Raising a lower bound one three-body moment at a time: 5 electrons in 5 orbitals of H₂N···H···SH with H1 1.24 Å from N and 1.56 Å from S

The reacting complex H₂N···H···SH, with H1 1.24 Å from N and 1.56 Å from S, in a straight line. Bond lengths in Å: N–H4 1.01. We keep 5 electrons in 5 localized ROHF/6-31G orbitals of the doublet, and freeze the other 22. Filled in the mean field: 1 = σ(N–H4), 2 = σ(N–H1–S). Half filled: 3 = p(N) − p(S). Empty: 4 = σ*(N–H4), 5 = σ*(N–H1–S).

Let a_p and b_p remove an up and a down electron from orbital p, and E_pq = a_p†a_q + b_p†b_q. Then H = Σ h_pq E_pq + ½ Σ (pq|rs) (E_pq E_rs − δ_qr E_ps) is defined by these rounded integrals, with h_pq = h_qp and (pq|rs) = (qp|rs) = (rs|pq). Any others are set to zero. That can drop small repulsion integrals, apart from their mean field, which we add to h. With that and the rounding, this H is only a model of the active space. Energies are in millihartree.
h11 = −2681, h22 = −2266, h33 = −1753, h44 = −1615, h55 = −1522, h12 = −118, h13 = 48, h14 = −243, h15 = −63, h23 = 332, h24 = −5, h25 = 39, h34 = 9, h35 = 306, h45 = −22
(11|11) = 761, (11|22) = 372, (11|33) = 352, (11|44) = 676, (11|55) = 389, (22|22) = 522, (22|33) = 395, (22|44) = 346, (22|55) = 540, (33|33) = 389, (33|44) = 329, (33|55) = 406, (44|44) = 661, (44|55) = 364, (55|55) = 589
(12|12) = 17, (13|13) = 24, (14|14) = 170, (15|15) = 15, (23|23) = 119, (24|24) = 10, (25|25) = 126, (34|34) = 13, (35|35) = 87, (45|45) = 13
(11|12) = 7, (11|13) = 5, (11|14) = 49, (11|15) = 18, (11|23) = −144, (11|24) = 8, (11|25) = 45, (11|34) = −9, (11|35) = −130, (22|12) = 22, (22|13) = −25, (22|14) = 70, (22|15) = 17, (22|23) = −45, (22|25) = −87, (22|34) = 2, (22|35) = −42, (33|12) = 9, (33|13) = −12, (33|14) = 70, (33|15) = 9, (33|23) = −19, (33|24) = −2, (33|25) = 18, (33|34) = 7, (33|35) = −21, (33|45) = −4, (44|13) = 11, (44|14) = 8, (44|15) = 10, (44|23) = −129, (44|24) = 5, (44|25) = 43, (44|34) = −7, (44|35) = −118, (44|45) = −7, (55|12) = 20, (55|13) = −24, (55|14) = 86, (55|15) = 18, (55|23) = −53, (55|25) = −98, (55|34) = 4, (55|35) = −51, (55|45) = −4
(12|13) = −19, (12|14) = 9, (12|15) = 14, (12|23) = −9, (12|24) = 8, (12|25) = −3, (12|34) = −10, (12|35) = −5, (12|45) = 10, (13|14) = −9, (13|15) = −16, (13|23) = 2, (13|24) = −10, (13|25) = 5, (13|34) = 12, (13|45) = −11, (14|15) = 7, (14|23) = −48, (14|24) = −12, (14|25) = 26, (14|34) = 13, (14|35) = −47, (14|45) = −5, (15|23) = −7, (15|24) = 9, (15|34) = −10, (15|35) = −6, (15|45) = 11, (23|24) = 4, (23|25) = −21, (23|34) = 2, (23|35) = 93, (23|45) = 6, (24|25) = −2, (24|34) = −11, (24|35) = 4, (24|45) = 10, (25|34) = 3, (25|35) = −22, (25|45) = −3, (34|45) = −11, (35|45) = 7

E₀ is the lowest energy of this finite-basis H for N↑ = 3 up and N↓ = 2 down electrons. Write u_p = a_p†a_p and d_p = b_p†b_p for the occupations. ⟨H⟩ is linear in the moments, the expectation values of normal-ordered products, which make up the reduced density matrices (RDMs). As H is real, we can take the state to be real, so that a product and its adjoint have the same moment. Minimizing ⟨H⟩ over all values of the moments that meet a chosen set of necessary conditions is a semidefinite program, and gives a lower bound (the variational 2-RDM method, or bootstrap).

The N-representability conditions that we impose are:
- Sum rules: ⟨(N↑ − 3)X⟩ = ⟨(N↓ − 2)X⟩ = 0, where X is 1, a_p†a_q or b_p†b_q.
- Products of occupations have the moments of some probability distribution over determinants. Any other moment has the box bounds ±0.5.
- The square O†O has ⟨O†O⟩ ≥ 0 for every real combination O of the operators in a chosen basis, so that their moment matrix ⟨A†B⟩ is positive semidefinite. It has a block for each way of changing N↑ and N↓: a†a (with b†b and 1), a†b, b†a, aa, ba, bb, a†a†, a†b†, b†b†, a, b, a† and b†. Complete blocks give the P (pair), Q (hole pair) and G (particle–hole) conditions.

This H is small enough to diagonalize, so we do that first. To make a trial state, we take the main kets of the exact lowest state, and optimize and round their amplitudes. This trial state, which we don't normalize, gives an upper bound. In its kets, pq creates the singlet pair a_p†b_q† + a_q†b_p†, pp creates a_p†b_p†, and a lone p creates a_p†.
ψ = 500|11 22 3⟩ + 52|11 35 2⟩ − 44|22 44 3⟩ − 41|11 55 3⟩ + 25|11 25 3⟩ + 11|14 22 5⟩ − 8|14 33 2⟩ + 8|22 34 1⟩ − 7|11 33 5⟩ − 6|11 55 2⟩ + 5|12 33 4⟩ − 5|12 44 3⟩ + 5|22 44 1⟩ − 5|35 44 2⟩ + 4|12 45 3⟩ + 4|15 22 4⟩ + 4|44 55 3⟩ − 3|11 44 2⟩ − 3|15 33 2⟩ − 3|22 33 5⟩ − 3|22 55 3⟩ − 3|25 44 3⟩ − 2|11 44 3⟩ − 2|14 25 3⟩ − 2|22 45 3⟩
Its energy is U ≈ −7604.882, and its correlation energy, counted from its first ket, is 46. The orbitals hold 1.98, 1.97, 1.00, 0.02 and 0.03 electrons. By the gap we mean U minus the lower bound, and by a gain or loss a rise or fall of the lower bound.

Let T be a product that moves one or two electrons, and let Π project on a pattern of occupations of some spin orbitals that T leaves alone, its spectators. The Cauchy–Schwarz inequality gives |⟨ΠT⟩| ≤ √(⟨ΠT†T⟩⟨ΠTT†⟩), which is the condition from a 2×2 moment matrix. For T = a1†a2, say, T†T = u2(1 − u1) and TT† = u1(1 − u2). So the right side has the probabilities of the determinants that ΠT acts on and leads to, and our distribution gives both. With one spectator for a T that moves two electrons, or two for a T that moves one, the left sides for all the patterns share a single new three-body moment z: the average of T times the spectators' occupations. Each confines z to an interval, and if the intervals don't meet, the minimizer is ruled out.

We start with these operators in the basis:
Complete blocks: aa, ba, bb, a†a†, a†b†, b†b†
The bound is then −7650.6.

At each step we add one three-body moment with its inequalities. A candidate's conflict is the highest lower end of its intervals minus the lowest upper end, which is never positive in a true state. We work it out for every new moment whose patterns can all occur. Where it is positive, we shortlist the moments with the largest conflicts, the best by a cheap score that uses ψ, and a few at random. We try each candidate by solving again, and keep the best. Those that we show or work through are picked afterwards: the winner, and a random sample of the others. Choices are made before rounding, and ties or very near ties are broken arbitrarily. Gains, losses and computed bounds follow from the rounded gaps, so a very small gain or loss shows as zero. Moments, matrix entries, weights and other diagnostics are each rounded from unrounded values, so they can disagree in the last digits, or show as zero when small. Numbers are computed in floating point unless they are called proved. Proved bounds are rounded outwards, and the windows between them come from the printed numbers, as do percentages. By the minimizer we mean the optimal moments, taken near their analytic centre if they aren't unique.

Step 1. The gap is 45.7. We try 15 candidates, and show 9.
The off-diagonal moments that lower the minimizer's energy most, relative to ψ, are ⟨a1†b1†b4a4⟩ = −0.15 (−0.09 in ψ; coefficient 340 in ⟨H⟩, counting every term with this moment), ⟨b2†b3⟩ = −0.026 (0.000 in ψ; coefficient 664 in ⟨H⟩), ⟨a3†b1†b4a5⟩ = 0.14 (0.02 in ψ; coefficient −94 in ⟨H⟩) and ⟨a1†b2†b3a4⟩ = 0.14 (0.03 in ψ; coefficient −96 in ⟨H⟩).
The minimizer's likeliest determinants have these probabilities (and in ψ): u1u2u3d1d2 0.97 (0.97), u2u4u5d3d4 0.017 (0.0001), u1u3u5d1d5 0.0037 (0.0065), u3u4u5d4d5 0.0027 (0.0001), u3u4u5d3d4 0.0024 (0.0000), u2u4u5d4d5 0.0018 (0.0000), u1u4u5d3d5 0.0016 (0.0000).
(a) Take T = a1†b2†b3a4 and z = ⟨u5T⟩. The minimizer has ⟨T⟩ = 0.142 (0.03 in ψ; coefficient −96 in ⟨H⟩).
For u5 = 1, |z| ≤ √(0.020 × 0.00011) = 0.001.
For u5 = 0, |⟨T⟩ − z| ≤ √(0 × 0.97) = 0.000, so 0.142 ≤ z ≤ 0.142.
The conflict is 0.141, and adding z gains 5.3.
(b) Take T = a3†b2†b3a5 and z = ⟨d1T⟩. The minimizer has ⟨T⟩ = −0.143 (−0.10 in ψ; coefficient 186 in ⟨H⟩).
For d1 = 1, |z| ≤ √(0.000072 × 0.97) = 0.008.
For d1 = 0, |⟨T⟩ − z| ≤ √(0.020 × 0.000021) = 0.001, so −0.144 ≤ z ≤ −0.142.
The conflict is 0.134, and adding z gains 6.9.
Other candidates:
T | spectators | conflict | gain
a1†b1†b4a4 | u5 | 0.14 | 12.2
a1†b1†b4a4 | d2 | 0.12 | 13.6
a3†b1†b4a5 | u4 | 0.14 | 5.6
a3†b2†b3a5 | u1 | 0.10 | 5.4
a3†b2†b3a5 | u4 | 0.13 | 6.4
b1†b2†b5b3 | u3 | 0.021 | 0.0
a1†b4†b1a3 | u5 | 0.00080 | 0.0
We keep T = a1†b1†b4a4 with spectator d2.

Step 2. The gap is 32.1. We try 15 candidates, and show 8.
Take T = a1†b1†b4a4 and z = ⟨u5T⟩. The minimizer has ⟨T⟩ = −0.118 (−0.087 in ψ; coefficient 340 in ⟨H⟩).
For u5 = 1, |z| ≤ √(0.0147 × 0.017) = 0.016.
For u5 = 0, |⟨T⟩ − z| ≤ √(0.00369 × 0.96) = 0.060, so −0.178 ≤ z ≤ −0.058.
The conflict is 0.042, and adding z gains 2.2.
Other candidates:
T | spectators | conflict | gain
a2†a5 | u1, d2 | 0.063 | 1.2
a2†a5 | u4, d2 | 0.064 | 1.2
a2†a5 | d2, d4 | 0.063 | 1.2
a3†a5 | d2, d4 | 0.029 | 0.0
a1†a3†a5a4 | d1 | 0.088 | 1.9
a1†b2†b3a4 | u5 | 0.075 | 1.5
b1†b2†b4b3 | u5 | 0.074 | 1.2
We keep T = a1†b1†b4a4 with spectator u5.

Step 3. The gap is 29.93. We try 16 candidates, and show 7.
Off the diagonal, the energy is lowered most by ⟨b2†b3⟩ = −0.018 (0.000 in ψ; coefficient 664 in ⟨H⟩), ⟨a1†b1†b4a4⟩ = −0.113 (−0.087 in ψ; coefficient 340 in ⟨H⟩), ⟨a3†b2†b3a5⟩ = −0.14 (−0.10 in ψ; coefficient 186 in ⟨H⟩) and ⟨a2†b2†b5a5⟩ = −0.106 (−0.080 in ψ; coefficient 252 in ⟨H⟩).
(a) Take T = a3†b1†b4a5 and z = ⟨d2T⟩. The minimizer has ⟨T⟩ = 0.086 (0.02 in ψ; coefficient −94 in ⟨H⟩).
For d2 = 1, |z| ≤ √(0.00052 × 0.95) = 0.022.
For d2 = 0, |⟨T⟩ − z| ≤ √(0.0079 × 0.0019) = 0.004, so 0.082 ≤ z ≤ 0.090.
The conflict is 0.060, and adding z gains 0.87.
(b) Take T = b1†b2†b5b3 and z = ⟨u4T⟩. The minimizer has ⟨T⟩ = −0.057 (−0.01 in ψ; coefficient 24 in ⟨H⟩).
For u4 = 1, |z| ≤ √(0.0040 × 0) = 0.000.
For u4 = 0, |⟨T⟩ − z| ≤ √(0 × 0.95) = 0.000, so −0.057 ≤ z ≤ −0.057.
The conflict is 0.057, and adding z gains 0.44.
Other candidates:
T | spectators | conflict | gain
a3†a4 | u1, d3 | 0.0038 | 0.00
a1†a3†a5a4 | d1 | 0.060 | 0.71
a1†a3†a5a4 | d2 | 0.056 | 0.78
a1†a3†a5a4 | d4 | 0.060 | 0.71
a1†b2†b3a4 | u5 | 0.056 | 0.86
We keep T = a3†b1†b4a5 with spectator d2.

Step 4. The gap is 29.06. We try 16 candidates, and show 6.
The minimizer's likeliest determinants have these probabilities (and in ψ): u1u2u3d1d2 0.95 (0.97), u1u2u5d1d3 0.012 (0.010), u2u3u4d2d4 0.0068 (0.0075), u1u3u5d1d5 0.0047 (0.0065), u1u4u5d3d5 0.0038 (0.0000), u2u4u5d2d4 0.0038 (0.0000), u2u3u4d3d4 0.0038 (0.0000).
(a) Take T = b2†b5 and z = ⟨u5d1T⟩. The minimizer has ⟨T⟩ = −0.057 (−0.05649 in ψ; coefficient 78 in ⟨H⟩), ⟨u5T⟩ = −0.005 (−0.0040 in ψ; coefficient −196 in ⟨H⟩) and ⟨d1T⟩ = −0.060 (−0.0562 in ψ; coefficient 62 in ⟨H⟩).
For u5 = 1 and d1 = 1, |z| ≤ √(0.0073 × 0) = 0.000.
For u5 = 1 and d1 = 0, |⟨u5T⟩ − z| ≤ √(0.0062 × 0.0038) = 0.005, so −0.010 ≤ z ≤ 0.000.
For u5 = 0 and d1 = 1, |⟨d1T⟩ − z| ≤ √(0 × 0.95) = 0.000, so −0.060 ≤ z ≤ −0.060.
For u5 = 0 and d1 = 0, |⟨T⟩ − ⟨u5T⟩ − ⟨d1T⟩ + z| ≤ √(0 × 0.0070) = 0.000, so −0.008 ≤ z ≤ −0.008.
The conflict is 0.060, and adding z gains 1.20.
(b) Take T = b2†b5 and z = ⟨u5d4T⟩. The minimizer has ⟨T⟩ = −0.057 (−0.05649 in ψ; coefficient 78 in ⟨H⟩), ⟨u5T⟩ = −0.005 (−0.0040 in ψ; coefficient −196 in ⟨H⟩) and ⟨d4T⟩ = 0.002 (−0.0003 in ψ; coefficient 66 in ⟨H⟩).
For u5 = 1 and d4 = 1, |z| ≤ √(0.0024 × 0.0038) = 0.003.
For u5 = 1 and d4 = 0, |⟨u5T⟩ − z| ≤ √(0.011 × 0) = 0.000, so −0.005 ≤ z ≤ −0.005.
For u5 = 0 and d4 = 1, |⟨d4T⟩ − z| ≤ √(0 × 0.0068) = 0.000, so 0.002 ≤ z ≤ 0.002.
For u5 = 0 and d4 = 0, |⟨T⟩ − ⟨u5T⟩ − ⟨d4T⟩ + z| ≤ √(0 × 0.95) = 0.000, so 0.054 ≤ z ≤ 0.054.
The conflict is 0.059, and adding z gains 1.05.
Other candidates:
T | spectators | conflict | gain
a3†a5 | d1, d2 | 0.025 | 0.08
b1†b4 | u4, d2 | 0.030 | 0.14
b2†b4 | u1, u2 | 0.00027 | 0.00
a1†b2†b3a4 | d1 | 0.053 | 0.74
We keep T = b2†b5 with spectators u5 and d1.

Step 5. The gap is 27.86. We try 18 candidates, and show 10.
Off the diagonal, the energy is lowered most by ⟨b2†b3⟩ = −0.04 (0.00 in ψ; coefficient 664 in ⟨H⟩), ⟨d1a3†a5⟩ = 0.04 (0.00 in ψ; coefficient −260 in ⟨H⟩), ⟨a1†b1†b4a4⟩ = −0.115 (−0.087 in ψ; coefficient 340 in ⟨H⟩) and ⟨u1a3†a5⟩ = 0.033 (−0.001 in ψ; coefficient −228 in ⟨H⟩).
(a) Take T = a1†a3†a5a4 and z = ⟨d4T⟩. The minimizer has ⟨T⟩ = 0.080 (0.01 in ψ; coefficient −74 in ⟨H⟩).
For d4 = 1, |z| ≤ √(0.0060 × 0) = 0.000.
For d4 = 0, |⟨T⟩ − z| ≤ √(0.00081 × 0.95) = 0.028, so 0.052 ≤ z ≤ 0.108.
The conflict is 0.052, and adding z gains 0.94.
(b) Take T = b1†b2†b4b3 and z = ⟨u1T⟩. The minimizer has ⟨T⟩ = −0.079 (−0.02 in ψ; coefficient 76 in ⟨H⟩).
For u1 = 1, |z| ≤ √(0.00071 × 0.95) = 0.026.
For u1 = 0, |⟨T⟩ − z| ≤ √(0.0059 × 0) = 0.000, so −0.079 ≤ z ≤ −0.079.
The conflict is 0.053, and adding z gains 1.11.
Other candidates:
T | spectators | conflict | gain
a2†a3 | d2, d4 | 0.019 | 1.34
b2†b3 | u1, u5 | 0.031 | 0.08
b2†b3 | u2, u3 | 0.0024 | 0.06
b2†b3 | u5, d4 | 0.028 | 0.06
a1†b2†b3a4 | d1 | 0.055 | 0.69
b1†b2†b5b3 | u2 | 0.055 | 0.56
b3†b5 | u4, d2 | 0.0013 | 0.02
a3†b4†b2a5 | u2 | 0.00067 | 0.00
We keep T = a2†a3 with spectators d2 and d4.

Step 6. The gap is 26.52. We try 19 candidates, and show 8.
(a) Take T = b1†b2†b4b3 and z = ⟨u1T⟩. The minimizer has ⟨T⟩ = −0.081 (−0.02 in ψ; coefficient 76 in ⟨H⟩).
For u1 = 1, |z| ≤ √(0.00105 × 0.96) = 0.032.
For u1 = 0, |⟨T⟩ − z| ≤ √(0.0060 × 0) = 0.000, so −0.081 ≤ z ≤ −0.081.
The conflict is 0.049, and adding z gains 1.06.
(b) Take T = b1†b2†b5b3 and z = ⟨u3T⟩. The minimizer has ⟨T⟩ = −0.061 (−0.01 in ψ; coefficient 24 in ⟨H⟩).
For u3 = 1, |z| ≤ √(0 × 0.95) = 0.000.
For u3 = 0, |⟨T⟩ − z| ≤ √(0.0042 × 0.00065) = 0.002, so −0.063 ≤ z ≤ −0.059.
The conflict is 0.059, and adding z gains 0.60.
Other candidates:
T | spectators | conflict | gain
a2†b1†b4a5 | d2 | 0.062 | 0.98
a3†b1†b4a5 | u4 | 0.051 | 0.12
b2†b3 | u1, u5 | 0.023 | 0.02
b2†b3 | u4, u5 | 0.026 | 0.04
a1†b2†b3a4 | d4 | 0.054 | 0.66
b1†b2†b5b3 | u2 | 0.060 | 0.62
We keep T = b1†b2†b4b3 with spectator u1.

Step 7. The gap is 25.46. We try 20 candidates, and show 9.
Off the diagonal, the energy is lowered most by ⟨b2†b3⟩ = −0.026 (0.000 in ψ; coefficient 664 in ⟨H⟩), ⟨a3†b2†b3a5⟩ = −0.14 (−0.10 in ψ; coefficient 186 in ⟨H⟩), ⟨a1†b1†b4a4⟩ = −0.106 (−0.087 in ψ; coefficient 340 in ⟨H⟩) and ⟨a2†b2†b5a5⟩ = −0.102 (−0.080 in ψ; coefficient 252 in ⟨H⟩).
The minimizer's likeliest determinants have these probabilities (and in ψ): u1u2u3d1d2 0.96 (0.97), u2u3u4d2d4 0.0080 (0.0075), u1u2u5d1d3 0.0077 (0.010), u2u4u5d1d3 0.0048 (0.0000), u1u4u5d3d5 0.0046 (0.0000), u1u3u5d1d5 0.0035 (0.0065), u1u2u5d3d4 0.0025 (0.0000).
(a) Take T = b1†b4 and z = ⟨u4d3T⟩. The minimizer has ⟨T⟩ = −0.029 (−0.016 in ψ; coefficient −486 in ⟨H⟩), ⟨u4T⟩ = 0.000 (−0.00002 in ψ; coefficient 16 in ⟨H⟩) and ⟨d3T⟩ = −0.003 (0.0000 in ψ; coefficient 116 in ⟨H⟩).
For u4 = 1 and d3 = 1, |z| ≤ √(0.0014 × 0.0049) = 0.003.
For u4 = 1 and d3 = 0, |⟨u4T⟩ − z| ≤ √(0.013 × 0.00037) = 0.002, so −0.002 ≤ z ≤ 0.002.
For u4 = 0 and d3 = 1, |⟨d3T⟩ − z| ≤ √(0.0045 × 0.0079) = 0.006, so −0.009 ≤ z ≤ 0.003.
For u4 = 0 and d3 = 0, |⟨T⟩ − ⟨u4T⟩ − ⟨d3T⟩ + z| ≤ √(0 × 0.96) = 0.000, so 0.026 ≤ z ≤ 0.026.
The conflict is 0.024, and adding z gains 0.06.
(b) Take T = b2†b3 and z = ⟨u1u5T⟩. The minimizer has ⟨T⟩ = −0.026 (0.000 in ψ; coefficient 664 in ⟨H⟩), ⟨u1T⟩ = −0.027 (0.000 in ψ; coefficient −288 in ⟨H⟩) and ⟨u5T⟩ = −0.001 (0.0007 in ψ; coefficient −106 in ⟨H⟩).
For u1 = 1 and u5 = 1, |z| ≤ √(0.017 × 0.00095) = 0.004.
For u1 = 1 and u5 = 0, |⟨u1T⟩ − z| ≤ √(0 × 0.96) = 0.000, so −0.027 ≤ z ≤ −0.027.
For u1 = 0 and u5 = 1, |⟨u5T⟩ − z| ≤ √(0.0049 × 0.0020) = 0.003, so −0.004 ≤ z ≤ 0.002.
For u1 = 0 and u5 = 0, |⟨T⟩ − ⟨u1T⟩ − ⟨u5T⟩ + z| ≤ √(0.0014 × 0.0080) = 0.003, so −0.005 ≤ z ≤ 0.001.
The conflict is 0.023, and adding z gains 0.03.
Other candidates:
T | spectators | conflict | gain
a2†a3†a5a4 | d2 | 0.0067 | 0.01
b1†b4 | u1, d3 | 0.025 | 0.06
b1†b4 | u4, d2 | 0.028 | 0.08
a2†b1†b4a5 | d2 | 0.067 | 1.30
b2†b3 | u5, d4 | 0.022 | 0.03
a1†b2†b1a2 | d4 | 0.0026 | 0.09
a2†b2†b5a5 | d1 | 0.037 | 1.35
We keep T = a2†b2†b5a5 with spectator d1.

Step 8. The gap is 24.11. We try 19 candidates, and show 10.
(a) Take T = b1†b4 and z = ⟨u4d2T⟩. The minimizer has ⟨T⟩ = −0.036 (−0.016 in ψ; coefficient −486 in ⟨H⟩), ⟨u4T⟩ = 0.000 (−0.00002 in ψ; coefficient 16 in ⟨H⟩) and ⟨d2T⟩ = −0.035 (−0.016 in ψ; coefficient 124 in ⟨H⟩).
For u4 = 1 and d2 = 1, |z| ≤ √(0.010 × 0) = 0.000.
For u4 = 1 and d2 = 0, |⟨u4T⟩ − z| ≤ √(0.0040 × 0.0062) = 0.005, so −0.005 ≤ z ≤ 0.005.
For u4 = 0 and d2 = 1, |⟨d2T⟩ − z| ≤ √(0 × 0.95) = 0.000, so −0.035 ≤ z ≤ −0.035.
For u4 = 0 and d2 = 0, |⟨T⟩ − ⟨u4T⟩ − ⟨d2T⟩ + z| ≤ √(0.0044 × 0.018) = 0.009, so −0.008 ≤ z ≤ 0.010.
The conflict is 0.035, and adding z gains 0.18.
(b) Take T = a2†b1†b4a5 and z = ⟨d2T⟩. The minimizer has ⟨T⟩ = −0.058 (−0.01 in ψ; coefficient 52 in ⟨H⟩).
For d2 = 1, |z| ≤ √(0.000051 × 0.95) = 0.007.
For d2 = 0, |⟨T⟩ − z| ≤ √(0.0019 × 0.0020) = 0.002, so −0.060 ≤ z ≤ −0.056.
The conflict is 0.049, and adding z gains 0.79.
Other candidates:
T | spectators | conflict | gain
a2†a5 | u4, d2 | 0.046 | 0.41
a2†a5 | d1, d2 | 0.046 | 0.41
b1†b4 | u1, u5 | 0.032 | 0.14
b1†b4 | u1, d2 | 0.034 | 0.17
b1†b4 | u4, d3 | 0.030 | 0.14
b2†b3 | u5, d1 | 0.021 | 0.03
b3†b5 | u2, u4 | 0.0013 | 0.04
a2†b4†b5a3 | d1 | 0.00038 | 0.00
We keep T = a2†b1†b4a5 with spectator d2.

Step 9. The gap is 23.32. We try 16 candidates, and show 8.
Off the diagonal, the energy is lowered most by ⟨b2†b3⟩ = −0.022 (0.000 in ψ; coefficient 664 in ⟨H⟩), ⟨a1†b1†b4a4⟩ = −0.108 (−0.087 in ψ; coefficient 340 in ⟨H⟩), ⟨a3†b2†b3a5⟩ = −0.132 (−0.101 in ψ; coefficient 186 in ⟨H⟩) and ⟨a1†b2†b3a4⟩ = 0.08 (0.03 in ψ; coefficient −96 in ⟨H⟩).
(a) Take T = a2†a5 and z = ⟨d2d4T⟩. The minimizer has ⟨T⟩ = 0.048 (0.053 in ψ; coefficient 78 in ⟨H⟩), ⟨d2T⟩ = 0.046 (0.0490 in ψ; coefficient −174 in ⟨H⟩) and ⟨d4T⟩ = −0.004 (0.001 in ψ; coefficient 86 in ⟨H⟩).
For d2 = 1 and d4 = 1, |z| ≤ √(0.0010 × 0.0069) = 0.003.
For d2 = 1 and d4 = 0, |⟨d2T⟩ − z| ≤ √(0 × 0.95) = 0.000, so 0.046 ≤ z ≤ 0.046.
For d2 = 0 and d4 = 1, |⟨d4T⟩ − z| ≤ √(0.0011 × 0.0035) = 0.002, so −0.006 ≤ z ≤ −0.002.
For d2 = 0 and d4 = 0, |⟨T⟩ − ⟨d2T⟩ − ⟨d4T⟩ + z| ≤ √(0.011 × 0.0020) = 0.005, so −0.011 ≤ z ≤ −0.001.
The conflict is 0.048, and adding z gains 0.50.
(b) Take T = b1†b4 and z = ⟨u1u5T⟩. The minimizer has ⟨T⟩ = −0.035 (−0.016 in ψ; coefficient −486 in ⟨H⟩), ⟨u1T⟩ = −0.034 (−0.016 in ψ; coefficient 98 in ⟨H⟩) and ⟨u5T⟩ = −0.004 (−0.001 in ψ; coefficient 172 in ⟨H⟩).
For u1 = 1 and u5 = 1, |z| ≤ √(0.0046 × 0.018) = 0.009.
For u1 = 1 and u5 = 0, |⟨u1T⟩ − z| ≤ √(0 × 0.96) = 0.000, so −0.034 ≤ z ≤ −0.034.
For u1 = 0 and u5 = 1, |⟨u5T⟩ − z| ≤ √(0.0035 × 0.0060) = 0.005, so −0.009 ≤ z ≤ 0.001.
For u1 = 0 and u5 = 0, |⟨T⟩ − ⟨u1T⟩ − ⟨u5T⟩ + z| ≤ √(0.010 × 0) = 0.000, so −0.003 ≤ z ≤ −0.003.
The conflict is 0.031, and adding z gains 0.08.
Other candidates:
T | spectators | conflict | gain
a2†a5 | d1, d2 | 0.045 | 0.41
a2†a5 | d4, d5 | 0.048 | 0.31
b1†b4 | u4, u5 | 0.029 | 0.12
a2†b1†b3a3 | d4 | 0.00020 | 0.00
b2†b3 | u5, d4 | 0.018 | 0.01
b1†b2†b5b3 | u4 | 0.042 | 0.41
We keep T = a2†a5 with spectators d2 and d4.

Step 10. The gap is 22.82. We try 20 candidates, and show 7.
The minimizer's likeliest determinants have these probabilities (and in ψ): u1u2u3d1d2 0.95 (0.97), u1u2u5d1d3 0.010 (0.010), u1u3u5d1d5 0.0075 (0.0065), u2u3u4d2d4 0.0073 (0.0075), u2u4u5d1d3 0.0050 (0.0000), u1u2u5d3d4 0.0035 (0.0000), u2u4u5d2d4 0.0028 (0.0000).
Take T = b1†b4 and z = ⟨u1u5T⟩. The minimizer has ⟨T⟩ = −0.0366 (−0.016 in ψ; coefficient −486 in ⟨H⟩), ⟨u1T⟩ = −0.0356 (−0.016 in ψ; coefficient 98 in ⟨H⟩) and ⟨u5T⟩ = −0.0046 (−0.001 in ψ; coefficient 172 in ⟨H⟩).
For u1 = 1 and u5 = 1, |z| ≤ √(0.00409 × 0.0187) = 0.0087.
For u1 = 1 and u5 = 0, |⟨u1T⟩ − z| ≤ √(0.000173 × 0.954) = 0.0128, so −0.0484 ≤ z ≤ −0.0228.
For u1 = 0 and u5 = 1, |⟨u5T⟩ − z| ≤ √(0.00354 × 0.0061) = 0.0046, so −0.0092 ≤ z ≤ 0.0000.
For u1 = 0 and u5 = 0, |⟨T⟩ − ⟨u1T⟩ − ⟨u5T⟩ + z| ≤ √(0.010 × 0) = 0.0000, so −0.0036 ≤ z ≤ −0.0036.
The conflict is 0.0192, and adding z gains 0.05.
Other candidates:
T | spectators | conflict | gain
b1†b4 | u1, d2 | 0.018 | 0.06
b1†b4 | u3, u4 | 0.016 | 0.02
b1†b4 | u4, u5 | 0.032 | 0.12
b1†b4 | u4, d2 | 0.036 | 0.20
a1†b2†b3a4 | u3 | 0.038 | 0.61
b1†b2†b5b3 | u4 | 0.041 | 0.37
We keep T = a1†b2†b3a4 with spectator u3.

Step 11. The gap is 22.21. We try 18 candidates, and show 6.
Off the diagonal, the energy is lowered most by ⟨b2†b3⟩ = −0.024 (0.000 in ψ; coefficient 664 in ⟨H⟩), ⟨a1†b1†b4a4⟩ = −0.112 (−0.087 in ψ; coefficient 340 in ⟨H⟩), ⟨a1†a4⟩ = 0.014 (0.002 in ψ; coefficient −486 in ⟨H⟩) and ⟨a3†b2†b3a5⟩ = −0.132 (−0.101 in ψ; coefficient 186 in ⟨H⟩).
(a) Take T = a1†a3†a5a4 and z = ⟨d4T⟩. The minimizer has ⟨T⟩ = 0.073 (0.01 in ψ; coefficient −74 in ⟨H⟩).
For d4 = 1, |z| ≤ √(0.0043 × 0) = 0.000.
For d4 = 0, |⟨T⟩ − z| ≤ √(0.00134 × 0.95) = 0.036, so 0.037 ≤ z ≤ 0.109.
The conflict is 0.037, and adding z gains 1.03.
(b) Take T = b1†b4 and z = ⟨u4u5T⟩. The minimizer has ⟨T⟩ = −0.043 (−0.016 in ψ; coefficient −486 in ⟨H⟩), ⟨u4T⟩ = 0.000 (0.0000 in ψ; coefficient 16 in ⟨H⟩) and ⟨u5T⟩ = −0.004 (−0.0006 in ψ; coefficient 172 in ⟨H⟩).
For u4 = 1 and u5 = 1, |z| ≤ √(0.0049 × 0.0027) = 0.004.
For u4 = 1 and u5 = 0, |⟨u4T⟩ − z| ≤ √(0.011 × 0) = 0.000, so 0.000 ≤ z ≤ 0.000.
For u4 = 0 and u5 = 1, |⟨u5T⟩ − z| ≤ √(0.0033 × 0.022) = 0.009, so −0.013 ≤ z ≤ 0.005.
For u4 = 0 and u5 = 0, |⟨T⟩ − ⟨u4T⟩ − ⟨u5T⟩ + z| ≤ √(0 × 0.95) = 0.000, so 0.039 ≤ z ≤ 0.039.
The conflict is 0.039, and adding z gains 0.18.
Other candidates:
T | spectators | conflict | gain
b1†b4 | u1, d3 | 0.036 | 0.11
a4†b2†b5a5 | d1 | 0.00021 | 0.00
b1†b2†b5b3 | u2 | 0.040 | 0.26
b3†b5 | u1, u5 | 0.015 | 0.98
We keep T = a1†a3†a5a4 with spectator d4.

Step 12. The gap is 21.18. We try 18 candidates, and show 9.
(a) Take T = b1†b4 and z = ⟨u3u4T⟩. The minimizer has ⟨T⟩ = −0.042 (−0.016 in ψ; coefficient −486 in ⟨H⟩), ⟨u3T⟩ = −0.041 (−0.016 in ψ; coefficient 140 in ⟨H⟩) and ⟨u4T⟩ = −0.001 (0.0000 in ψ; coefficient 16 in ⟨H⟩).
For u3 = 1 and u4 = 1, |z| ≤ √(0.012 × 0) = 0.000.
For u3 = 1 and u4 = 0, |⟨u3T⟩ − z| ≤ √(0.000035 × 0.96) = 0.006, so −0.047 ≤ z ≤ −0.035.
For u3 = 0 and u4 = 1, |⟨u4T⟩ − z| ≤ √(0.0022 × 0.0049) = 0.003, so −0.004 ≤ z ≤ 0.002.
For u3 = 0 and u4 = 0, |⟨T⟩ − ⟨u3T⟩ − ⟨u4T⟩ + z| ≤ √(0.0037 × 0.011) = 0.006, so −0.006 ≤ z ≤ 0.006.
The conflict is 0.035, and adding z gains 0.13.
(b) Take T = a1†b2†b5a4 and z = ⟨d1T⟩. The minimizer has ⟨T⟩ = −0.053 (−0.01 in ψ; coefficient 52 in ⟨H⟩).
For d1 = 1, |z| ≤ √(0 × 0.95) = 0.000.
For d1 = 0, |⟨T⟩ − z| ≤ √(0.0022 × 0.00051) = 0.001, so −0.054 ≤ z ≤ −0.052.
The conflict is 0.052, and adding z gains 0.45.
Other candidates:
T | spectators | conflict | gain
a1†a4 | u5, d4 | 0.020 | 0.03
b1†b4 | u1, u5 | 0.023 | 0.09
b1†b4 | u4, d2 | 0.042 | 0.17
b1†b4 | u4, d3 | 0.037 | 0.13
b2†b3 | u4, u5 | 0.018 | 0.02
b2†b3 | u5, d1 | 0.017 | 0.01
a2†b5†b3a4 | d4 | 0.0013 | 0.02
We keep T = a1†b2†b5a4 with spectator d1.

With 12 three-body moments, the bound is −7625.61 and the gap is 20.73. We stop here to keep the program small. This is what each of the earlier moments is now worth:
T | spectators | gain when added | loss if removed now
a1†b1†b4a4 | d2 | 13.6 | 1.79
a1†b1†b4a4 | u5 | 2.2 | 1.27
a3†b1†b4a5 | d2 | 0.87 | 2.41
b2†b5 | u5, d1 | 1.20 | 0.57
a2†a3 | d2, d4 | 1.34 | 1.71
b1†b2†b4b3 | u1 | 1.06 | 1.71
a2†b2†b5a5 | d1 | 1.35 | 1.54
a2†b1†b4a5 | d2 | 0.79 | 0.84
a2†a5 | d2, d4 | 0.50 | 0.61
a1†b2†b3a4 | u3 | 0.61 | 1.53
a1†a3†a5a4 | d4 | 1.03 | 1.41
For comparison, complete P, Q and G conditions with our distribution over determinants but none of these inequalities would leave a gap of 1.809. Adding the T1 and T2 conditions as well, ⟨O†O + OO†⟩ ≥ 0 for every cubic O, would leave 0.367.

The sum-of-squares certificate for the conditions that we chose, rounded to rational numbers and verified in exact arithmetic, proves E₀ ≥ −7625.61.

With the trial state, we have proved −7625.61 ≤ E₀ ≤ −7604.88, a window of 20.73, or 45% of ψ's correlation energy. Our earlier diagonalization gave E₀ ≈ −7605.24, so the lower bound is off by 20.37 and the upper by 0.36.